Bazley against Temple for (p̄, K⁻, ⁹Be)

With rounded mass ratios and Coulomb forces alone, (p̄, K⁻, ⁹Be) has masses 15/8, 1 and 17 and charges −1, −1 and 4. In the 3D continuum (ħ = 1),
H = 4p₁²/15 + p₂²/2 + p₃²/34 + 1/r₁₂ − 4/r₁₃ − 4/r₂₃.
E is the bottom of the spectrum at zero total momentum.

Final and intermediate bounds are rounded outwards (lower ones down, upper ones up), with the masses around a fixed centre rounded up. Gaps come from the printed bounds.

1. Bazley's projection. Since p₃² = (p₁ + p₂)² = p₁²/2 − p₂² + 2((1/2)p₁ + p₂)², the kinetic energy is at least that of masses 1.78 and 1.07 around a fixed centre. Without 1/r₁₂ the ground state is exp(−7.12r₁₃ − 4.28r₂₃), at −14.24 − 8.56 = −22.8, and the next level is 6.42 higher. That alone gives E ≥ −22.8. The bare ground state has ⟨r₁₂⟩ = 3/14.24 + 3/8.56 − (3·7.12² + 7·7.12·4.28 + 3·4.28²)/(2·11.4³) ≤ 0.4193, so by Cauchy–Schwarz 1/r₁₂ is at least 1/0.4193 times its projector. That lifts this one state and leaves the next level where it is.
E ≥ −22.8 + min(1/0.4193, 6.42) ≥ −20.416. It also shows that H's second level is at least −16.38.

2. Unscreened exponents. For ψ = exp(−6.75r₁₃ − 3.78r₂₃),
Hψ/ψ = −7158537/340000 − 1/(340r₁₃) + 1/(425r₂₃) + 1/r₁₂ − (5103/3400)·cos θ, with θ the angle at 3.
1/r₁₃ has mean and standard deviation 6.75, and 1/r₂₃ has 3.78; cos θ has mean 0 and variance 1/3. These are independent. Particle 2's cloud has the potential 1/r − (3.78 + 1/r)e^(−7.56r), and ⟨1/r₁₂²⟩ = ∫k dk/((1 + k²/182.25)(1 + k²/57.1536))².
⟨1/r₁₂⟩ = 6.75·3.78·(6.75² + 3·6.75·3.78 + 3.78²)/10.53³ ≈ 2.980655
⟨1/r₁₂²⟩ = 2·25.515²·59.8509/31.2741² − 8·25.515⁴·ln(6.75/3.78)/31.2741³ ≈ 15.40479, so Var(1/r₁₂) ≈ 6.5205
⟨1/(r₁₂r₁₃)⟩ = 6.75²·3.78·14.31/10.53² ≈ 22.22707, so their covariance is about 2.1076
⟨1/(r₁₂r₂₃)⟩ = 3.78²·6.75·17.28/10.53² ≈ 15.03053, so their covariance is about 3.7637
⟨cos θ/r₁₂⟩ = 25.515²/10.53³ ≈ 0.55758
H's mean is −7158537/340000 − (1/340)·6.75 + (1/425)·3.78 + 2.980655, between −18.085 and −18.084, so E ≤ −18.084. Its variance, about ((1/340)·6.75)² + ((1/425)·3.78)² + (5103/3400)²/3 + 6.5205 − (1/170)·2.1076 + (2/425)·3.7637 − (5103/1700)·0.55758, is at most 5.604.
Temple's inequality, mean − variance/(second level − mean), gives E ≥ −18.085 − 5.604/(18.084 − 16.38) ≥ −21.374.

3. Screened exponents. For ψ = exp(−6.6r₁₃ − 3.2r₂₃),
Hψ/ψ = −77853/4250 − 39/(425r₁₃) − 52/(85r₂₃) + 1/r₁₂ − (528/425)·cos θ.
1/r₁₃ has mean and standard deviation 6.6, and 1/r₂₃ has 3.2.
⟨1/r₁₂⟩ = 6.6·3.2·(6.6² + 3·6.6·3.2 + 3.2²)/9.8³ ≈ 2.629027
⟨1/r₁₂²⟩ = 2·21.12²·53.8/33.32² − 8·21.12⁴·ln(6.6/3.2)/33.32³ ≈ 12.08174, so Var(1/r₁₂) ≈ 5.1700
⟨1/(r₁₂r₁₃)⟩ = 6.6²·3.2·13/9.8² ≈ 18.86814, so their covariance is about 1.5166
⟨1/(r₁₂r₂₃)⟩ = 3.2²·6.6·16.4/9.8² ≈ 11.54079, so their covariance is about 3.1279
⟨cos θ/r₁₂⟩ = 21.12²/9.8³ ≈ 0.47392
H's mean is −77853/4250 − (39/425)·6.6 − (52/85)·3.2 + 2.629027, between −18.253 and −18.252, so E ≤ −18.252. Its variance, about ((39/425)·6.6)² + ((52/85)·3.2)² + (528/425)²/3 + 5.1700 − (78/425)·1.5166 − (104/85)·3.1279 − (1056/425)·0.47392, is at most 4.601.
Temple's inequality gives E ≥ −18.253 − 4.601/(18.252 − 16.38) ≥ −20.711.

4. Retuned exponents, aimed at Temple's bound. For ψ = exp(−6.7r₁₃ − 3.43r₂₃),
Hψ/ψ = −9954913/510000 − 83/(2550r₁₃) − 313/(850r₂₃) + 1/r₁₂ − (22981/17000)·cos θ.
1/r₁₃ has mean and standard deviation 6.7, and 1/r₂₃ has 3.43.
⟨1/r₁₂⟩ = 6.7·3.43·(6.7² + 3·6.7·3.43 + 3.43²)/10.13³ ≈ 2.776662
⟨1/r₁₂²⟩ = 2·22.981²·56.6549/33.1251² − 8·22.981⁴·ln(6.7/3.43)/33.1251³ ≈ 13.43379, so Var(1/r₁₂) ≈ 5.7239
⟨1/(r₁₂r₁₃)⟩ = 6.7²·3.43·13.56/10.13² ≈ 20.34626, so their covariance is about 1.7426
⟨1/(r₁₂r₂₃)⟩ = 3.43²·6.7·16.83/10.13² ≈ 12.92791, so their covariance is about 3.4040
⟨cos θ/r₁₂⟩ = 22.981²/10.13³ ≈ 0.50805
H's mean is −9954913/510000 − (83/2550)·6.7 − (313/850)·3.43 + 2.776662, between −18.224 and −18.223, so E ≤ −18.223. Its variance, about ((83/2550)·6.7)² + ((313/850)·3.43)² + (22981/17000)²/3 + 5.7239 − (83/1275)·1.7426 − (313/425)·3.4040 − (22981/8500)·0.50805, is at most 3.982.
Temple's inequality gives E ≥ −18.224 − 3.982/(18.223 − 16.38) ≥ −20.385.

Result: −20.385 ≤ E ≤ −18.252. Relative to the trial state's total binding, 18.252, the gaps are 24.9% (no repulsion), 11.9% (Bazley), 17.1% (Temple, unscreened exponents), 13.5% (Temple, screened exponents) and 11.7% (Temple, retuned exponents). A large basis gives −18.289 (uncertified), 2.096 above the lower bound and 0.037 below the upper. By Eckart's inequality, the ground state's weight in exp(−6.6r₁₃ − 3.2r₂₃) is at least (18.252 − 16.38)/(20.385 − 16.38) ≥ 0.46.